The first light-hole miniband of a GaAs/AlGaAs superlattice with seven layers in 20.3 nm

At zero in-plane momentum, a light hole's envelope u(z) has H = −(d/dz) p (d/dz) + V, with p = (38.1/m) meV nm² for a relative mass m. These model layers repeat without end:

layer | material | d (nm) | V (meV) | m
1 | Al0.3Ga0.7As | 1.5 | 150 | 0.12
2 | GaAs | 4 | 0 | 0.09
3 | Al0.1Ga0.9As | 3 | 50 | 0.1
4 | Al0.3Ga0.7As | 0.8 | 150 | 0.12
5 | GaAs | 4 | 0 | 0.09
6 | Al0.2Ga0.8As | 2 | 100 | 0.11
7 | GaAs | 5 | 0 | 0.09

Enclose miniband 1 for all Bloch vectors, in meV.

All bounds are rounded outwards (lower ones down, upper ones up). Widths, gaps and percentages come from the printed bounds.

A free (Neumann) cut lets u jump, so it can only lower the levels. A hard (Dirichlet) one forces u = 0, and can only raise them. Neither leaves any dependence on the Bloch vector. Cutting all seven interfaces leaves boxes with levels V + p(jπ/d)², from j = 0 if free and j = 1 if hard. Here p ≈ 317.5, 423.3, 381.0, 317.5, 423.3, 346.36, 423.3 and pπ²/d² ≈ 1393, 261.1, 417.8, 4896, 261.1, 854.6, 167.1. Rounded outwards, the free levels start 0, 0 and the hard ones 168, 262.

Cutting through the middles of layers 1, 4 and 6 leaves three wells.

between layers | lowest free levels ≥ | lowest hard levels ≤
1 and 4 | 33.3 | 71.6, 256.4
4 and 6 | 26.5, 196.2 | 132.5
6 and 1 | 26.6 | 85.0

Sorted, these put miniband 1 in [26.5, 71.6] and miniband 2 above 26.6, which doesn't separate them.

Each level is certified by a count. A layer's solution with end values u and w gives ⟨H − E⟩ = a(u² + w²) − 2buw, where q = √(|E − V|/p), a = pq cot qd and b = pq/sin qd (hyperbolic if E < V). Adding these forms gives an exact Schur complement, a cyclic matrix in which neighbouring interfaces couple by −b (the last by +b if u is antiperiodic). So the levels below E number Σ ⌊qd/π⌋, over layers with E > V, plus that matrix's negative pivots (Wittrick–Williams).

By Floquet theory the bottom of miniband 1 is the first periodic level. At E = 29.6, with p and q unrounded in the later columns:

layer | E − V | q | qd | a | b
1 | −120.4 | 0.6158 | 0.924 | 268.699 | 184.315
2 | 29.6 | 0.2644 | 1.058 | 63.070 | 128.485
3 | −20.4 | 0.2314 | 0.694 | 146.773 | 117.346
4 | −120.4 | 0.6158 | 0.493 | 428.474 | 381.265
5 | 29.6 | 0.2644 | 1.058 | 63.070 | 128.485
6 | −70.4 | 0.4508 | 0.902 | 217.753 | 151.765
7 | 29.6 | 0.2644 | 1.322 | 28.424 | 115.493

From the interface before layer 1, the diagonal is 297.123, 331.769, 209.843, 575.247, 491.544, 280.823, 246.177 and the corner entry −115.493. These rounded entries have pivots 297, 217, 134, 472, 184, 191, 0.40, of the same signs as the exact ones, so the count is 0 + 0 = 0 and the bottom is above 29.6.

The top of miniband 1 is the first antiperiodic level. At E = 36.3:

layer | E − V | q | qd | a | b
1 | −113.7 | 0.5984 | 0.898 | 265.68 | 185.70
2 | 36.3 | 0.2928 | 1.171 | 52.34 | 134.56
3 | −13.7 | 0.1896 | 0.569 | 140.41 | 120.40
4 | −113.7 | 0.5984 | 0.479 | 426.74 | 382.11
5 | 36.3 | 0.2928 | 1.171 | 52.34 | 134.56
6 | −63.7 | 0.4288 | 0.858 | 213.70 | 153.64
7 | 36.3 | 0.2928 | 1.464 | 13.27 | 124.67

From the interface before layer 1, the diagonal is 278.95, 318.02, 192.75, 567.15, 479.08, 266.04, 226.97 and the corner entry 124.67. These rounded entries have pivots 279, 194, 99.6, 422, 133, 130, −0.85, of the same signs as the exact ones, so the count is 0 + 1 = 1 and the top is below 36.3.

Bisecting on the same count gives the levels for each choice of cut:

cut at | bottom ≥ | top ≤ | excess over the last row's width | time
every interface | 0 | 168 | 2438% | –
every barrier | 26.5 | 71.6 | 581% | 0.2 s
middle of layer 1 only | 29.4 | 40.0 | 60% | 0.1 s on average
middle of layer 2 only | 29.46 | 37.80 | 26% | –
middle of layer 3 only | 28.17 | 36.45 | 25% | –
middle of layer 4 only | 28.18 | 36.33 | 23% | –
middle of layer 5 only | 29.21 | 37.12 | 19% | –
middle of layer 6 only | 29.1 | 39.2 | 53% | –
middle of layer 7 only | 29.4 | 41.0 | 75% | –
no cut | 29.62 | 36.24 | – | 90 ms

The free cut in layer 4 loses about 1.4 at the bottom. Adding γu² just after it and subtracting γu² just before it changes nothing in the uncut crystal, but makes the bound 29.26 at γ = 20, 29.62 at γ = 40 and 27.81 at γ = 80 meV nm. These γ are chosen from the uncut crystal's edge state, as about half, once and twice its p(du/dz)/u ≈ 39.9 there.

With no cut, the bottom is also at most 29.63 and the top at least 36.23, so the width lies in [6.60, 6.62]. Miniband 2 starts in [41.01, 41.02], so the gap above lies in [4.77, 4.79].